Grand potential of free fermions on the deltoidal trihexagonal lattice at T = 1/2

The infinite deltoidal trihexagonal lattice has sites A to F in each cell (r₁,r₂). The bonds are A–B, A–C, A–F(0,−1), B–D(−1,0), B–E, B–E(0,−1), C–D, C–E, C–E(1,−1), D–F, E–F, E–F(−1,0) and their translates, where a bare letter means cell 0. Spinless fermions hop with the one-particle matrix h, whose elements are −1 on every bond, at zero chemical potential. With Boltzmann's constant 1, bound W = −T ln 2 − Ω, where Ω is the grand potential per site.

Bounds are rounded outwards (lower ones down, upper ones up), and the gaps between them come from the printed numbers.

Over h's eigenvalues ε, Ω = ⟨ε⟩/2 − T⟨ln 2cosh(ε/2T)⟩. So W is the mean of g(x) = (1/2) ln cosh(√x) over the spectrum of x = h². As a sum of T ln(1 + x/ν²) over Matsubara frequencies ν, g has derivatives of alternating sign. The absolute entries of h map the site weights (2, 3, 3, 2, 4, 3) to (9, 12, 12, 9, 18, 12), at most 9/2 times as much, so x ≤ 81/4.

Summing the squares in a row of hᵏ gives the diagonal of h²ᵏ.
At A and D, h²: 3×1² = 3; h⁴: 3² + 3×2² + 3×1² = 24; h⁶: 3×8² + 6×3² + 6×2² = 270; h⁸: 3×26² + 24² + 3×14² + 3×6² + 6×5² + 3×4² + 6×2² = 3522.
At B, C and F, h²: 4×1² = 4; h⁴: 4² + 4×2² + 6×1² = 38; h⁶: 2×11² + 2×8² + 2×4² + 4×3² + 4×2² + 6×1² = 460; h⁸: 38² + 4×26² + 4×17² + 2×16² + 4×8² + 8×4² + 18×1² = 6218.
At E, h²: 6×1² = 6; h⁴: 6² + 6×2² + 6×1² = 66; h⁶: 6×11² + 6×4² + 18×1² = 840; h⁸: 66² + 6×26² + 6×22² + 6×6² + 18×2² + 6×1² = 11610.

For k = 0, 1, …, the moments mₖ = ⟨xᵏ⟩ begin 1, 4, 38, 460, 6218, 89504, 1341752, 20691472. The means of (81/4 − x)xᵏ begin 65/4, 43, 619/2, 3097, 72821/2, 470704.

A Gauss, Radau or Lobatto rule replaces the spectrum by a few weighted nodes with the same moments up to order K, fixing none, one or both ends of x's range as nodes. The others are the roots of a polynomial that is orthogonal under the weight which vanishes at those ends. The rule integrates a Hermite interpolant of g, whose remainder has one sign, so rules with a node at 0 give lower bounds and the others upper bounds.
K = 1: Lobatto gives (65/81) g(0) + (16/81) g(81/4), so W ≥ 0.375.
   Gauss gives g(4), so W ≤ 0.663.
K = 2: Radau gives (11/19) g(0) + (8/19) g(19/2), so W ≥ 0.503.
   Radau gives 0.9231 g(172/65) + (352/4577) g(81/4) ≈ 0.4484 + 0.1464, so W ≤ 0.595.
K = 3: Lobatto gives 0.50745 g(0) + 0.45771 g(619/86) + 0.034843 g(81/4) ≈ 0 + 0.456 + 0.066, so W ≥ 0.522.
   Gauss, from the roots of x² − 14x + 18, gives 0.7694 g(7 − √31) + 0.2306 g(7 + √31) ≈ 0.2274 + 0.3289, so W ≤ 0.557.
K = 4: Radau, from the roots of 3x² − 56x + 187, gives (7/17) g(0) + 0.4438 g((28 − √223)/3) + 0.14443 g((28 + √223)/3) ≈ 0 + 0.3127 + 0.2232, so W ≥ 0.535.
   Radau, from the roots of 771x² − 8974x + 9062, gives 0.7112 g(1.117) + 0.2716 g(10.52) + 0.01717 g(81/4) ≈ 0.170 + 0.347 + 0.033, so W ≤ 0.550.
K = 5: Lobatto, from the roots of 149523x² − 2428520x + 6710563, gives 0.3746 g(0) + 0.437464 g(3.53079) + 0.17923 g(12.711) + 0.008749 g(81/4) ≈ 0 + 0.26444 + 0.25746 + 0.01665, so W ≥ 0.5385.
   Gauss, from the roots of 231x³ − 5366x² + 29155x − 18972, gives 0.61732 g(0.75124) + 0.2841 g(7.117) + 0.098579 g(15.361) ≈ 0.10380 + 0.28118 + 0.15904, so W ≤ 0.5441.

Gaps are relative to the last row's midpoint, W ≈ 0.542, and some odd K are skipped.
K | W ≥ | W ≤ | gap/W
6 | 0.5406 | 0.5430 | 0.44%
7 | 0.54103 | 0.54201 | 0.18%
8 | 0.54137 | 0.54181 | 0.081%
10 | 0.541514 | 0.541597 | 0.015%
12 | 0.541543 | 0.541561 | 0.0033%
14 | 0.5415491 | 0.5415526 | 0.00065%
16 | 0.54155031 | 0.54155101 | 0.00013%
17 | 0.54155044 | 0.54155077 | 6.1×10⁻⁵%
These rules and 20 exact moments took 0.3 s. The high-temperature series begins 1 − 19/12 + 46/9 − 52853/2520 ≈ −16.45, with growing terms. Over a range of T, K = 8 gives:
T | W ≥ | W ≤
2 | 0.229256 | 0.229257
1 | 0.384055 | 0.384058
1/2 | 0.54137 | 0.54181
1/4 | 0.6543 | 0.6611
1/8 | 0.717 | 0.739

Now reverse the hopping's sign on the bonds C–D and E–F and their translates.
At A and D, h²: 3×1² = 3; h⁴: 3² + 2×2² + 3×1² = 20; h⁶: 8² + 2×6² + 3×3² + 4×2² + 3×1² = 182.
At B, h²: 4×1² = 4; h⁴: 4² + 2×2² + 6×1² = 30; h⁶: 11² + 7² + 2×6² + 2×3² + 4×2² + 8×1² = 284.
At C and F, h²: 4×1² = 4; h⁴: 4² + 3×2² + 6×1² = 34; h⁶: 11² + 9² + 8² + 6² + 2×3² + 4×2² + 8×1² = 344.
At E, h²: 6×1² = 6; h⁴: 6² + 4×2² + 6×1² = 58; h⁶: 3×11² + 2×9² + 7² + 4×2² + 18×1² = 608.
The moments become 1, 4, 98/3, 324, 10334/3, 113552/3, …, first differing at m₂. With the same K for both models, it takes K = 4 to prove that this lowers Ω, by W ≥ 0.560 against the old bound, W ≤ 0.550.